How heavy must a charge −1/4 be to bind to a one-electron ion of nuclear charge 0.8?

In atomic units and in the continuum, two distinguishable particles around a fixed centre 3 have H = p₁²/2 + p₂²/(2m) − 0.8/r₁₃ − 1/(5r₂₃) + 1/(4r₁₂). Bound m*, the infimum of the masses m for which H has a level below its continuum.

Final and intermediate bounds are rounded outwards (lower ones down, upper ones up), with their coefficients rounded in the safe direction. Gaps come from the printed bounds.

1. Projection. For m ≤ 12 the threshold is −0.32, and states with particle 1 outside e^(−0.8r) have at least −0.08 − m/50 ≥ −0.32. With P the projector on that orbital, 1/r₁₂ ≥ P/√(r² + 2.17²), where r = r₂₃, by Cauchy–Schwarz and ⟨r₁₃²⟩ = 75/16 ≤ 2.17². So nothing binds unless particle 2 binds in −W, with rW = (1/4)(0.8 − u/√(1 + u²)) and u = r/2.17. W is positive only for u < 4/3.

2. Hardy. Nothing binds if r²W ≤ 1/(8m). The slope of u²/√(1 + u²) is u(u² + 2)/(1 + u²)^(3/2), which rises until u = √2 and then stays above 1. The maximum of 0.8u − u²/√(1 + u²) lies at or below u = 0.50, since 0.50·2.25/1.25^(3/2) ≥ 0.8. There it equals u²/(1 + u²)^(3/2), which increases up to √2. So it's at most 0.50²/1.25^(3/2) ≤ 0.179, and m* ≥ 1/(8·(1/4)·2.17·0.179) ≥ 1.287.

3. Bargmann. Binding needs 2m∫rW₊dr > 1. The integral is (1/4)·2.17·[0.8u − √(1 + u²)] between 0 and 4/3, or 0.217, so m* ≥ 1/(2·0.217) = 500/217 ≥ 2.304.

4. Glaser, Grosse, Martin and Thirring. Binding needs 6m²∫r³W₊²dr ≥ 1. Here ∫u(0.8 − u/√(1 + u²))₊²du = 0.82·(4/3)² − 0.8·((4/3)·(5/3) − ln(3)) − ln(5/3) ≤ 0.0481, so m* ≥ 1/((1/4)·2.17·√(6·0.0481)) ≥ 3.431.

5. Binding at m = 7.2. The two atoms now lie at −0.32 and −0.144, and E is the bottom of H's spectrum. Any state's mean energy bounds E from above. Put r₁₂ = x + y, r₁₃ = x + z, r₂₃ = y + z, with volume r₁₂r₁₃r₂₃ dx dy dz. For the weight exp(−αx − βy − γz), let Π = αβγ. In units of 1/Π³, the overlap (the integral of 1) is 2(α + β + γ)(αβ + αγ + βγ) − 4Π, and the integral of 1/r₁₂ is 2α²β² + (α + β + γ)Π. By parts, ψ = e^(−F) has ⟨p²⟩ = ⟨∇²F⟩/2. Between two exponentials with exponents a, b and a′, b′ at a particle, its p² gives (a + b)(a′ + b′) − (ab′ + a′b)(1 − cos θ), with θ the angle there, and the integral of 1 − cos θ₁ is 4α²(β + γ). Take ψ = φ + χ/4, with φ = exp(r₁₂ − 4r₁₃ − 8r₂₃) and χ = exp(−4r₁₃ − 3r₂₃).
φ² has (α, β, γ) = (6, 14, 24), Π = 2016 and overlap 2·44·564 − 4·2016 = 41568. 1/r₁₂ gives 2·84² + 88704 = 102816, 1/r₁₃ gives 2·144² + 88704 = 130176 and 1/r₂₃ gives 2·336² + 88704 = 314496.
Then p₁² gives −102816 + 4·130176 = 417888 and p₂² gives −102816 + 8·314496 = 2413152. The kinetic energy is (1/2)·417888 + (5/72)·2413152 = 376524 and the net attraction is −(1/4)·102816 + 0.8·130176 + 0.2·314496 = 141336.
φχ has (α, β, γ) = (7, 10, 19), Π = 1330 and overlap 2·36·393 − 4·1330 = 22976. 1/r₁₂ gives 2·70² + 47880 = 57680, 1/r₁₃ gives 2·133² + 47880 = 83258 and 1/r₂₃ gives 2·190² + 47880 = 120080. The three 1 − cos θ give 5684, 10400 and 24548.
Then p₁² gives 12·22976 + 4·5684 = 298448 and p₂² gives 21·22976 + 3·10400 = 513696. The kinetic energy is (1/2)·298448 + (5/72)·513696 = 554692/3 and the net attraction is −(1/4)·57680 + 0.8·83258 + 0.2·120080 = 76202.4.
χ² has (α, β, γ) = (8, 6, 14), Π = 672 and overlap 2·28·244 − 4·672 = 10976. 1/r₁₂ gives 2·48² + 18816 = 23424, 1/r₁₃ gives 2·112² + 18816 = 43904 and 1/r₂₃ gives 2·84² + 18816 = 32928.
Then p₁² gives 4·43904 = 175616 and p₂² gives 3·32928 = 98784. The kinetic energy is (1/2)·175616 + (5/72)·98784 = 94668 and the net attraction is −(1/4)·23424 + 0.8·43904 + 0.2·32928 = 35852.8.
Relative to φ², the other two have the weights (1/2)·(144/95)³ ≈ 1.7413524 and (1/16)·3³ = 27/16. The sums are about 100099.3 for the norm, 858247.7 for the kinetic energy and 334532.8 for the attraction.
Multiplying the exponents by λ gives ⟨H⟩ ≤ 8.57397λ² − 3.34200λ. At λ ≈ 0.1949, E ≤ −3.34200²/(4·8.57397) ≤ −0.32566. That is below −0.32.

Result: 3.431 ≤ m* ≤ 7.2. Relative to the mass at which the two atoms are degenerate, 16, the gaps are 37.0% (Hardy), 30.6% (Bargmann) and 23.6% (squared potential).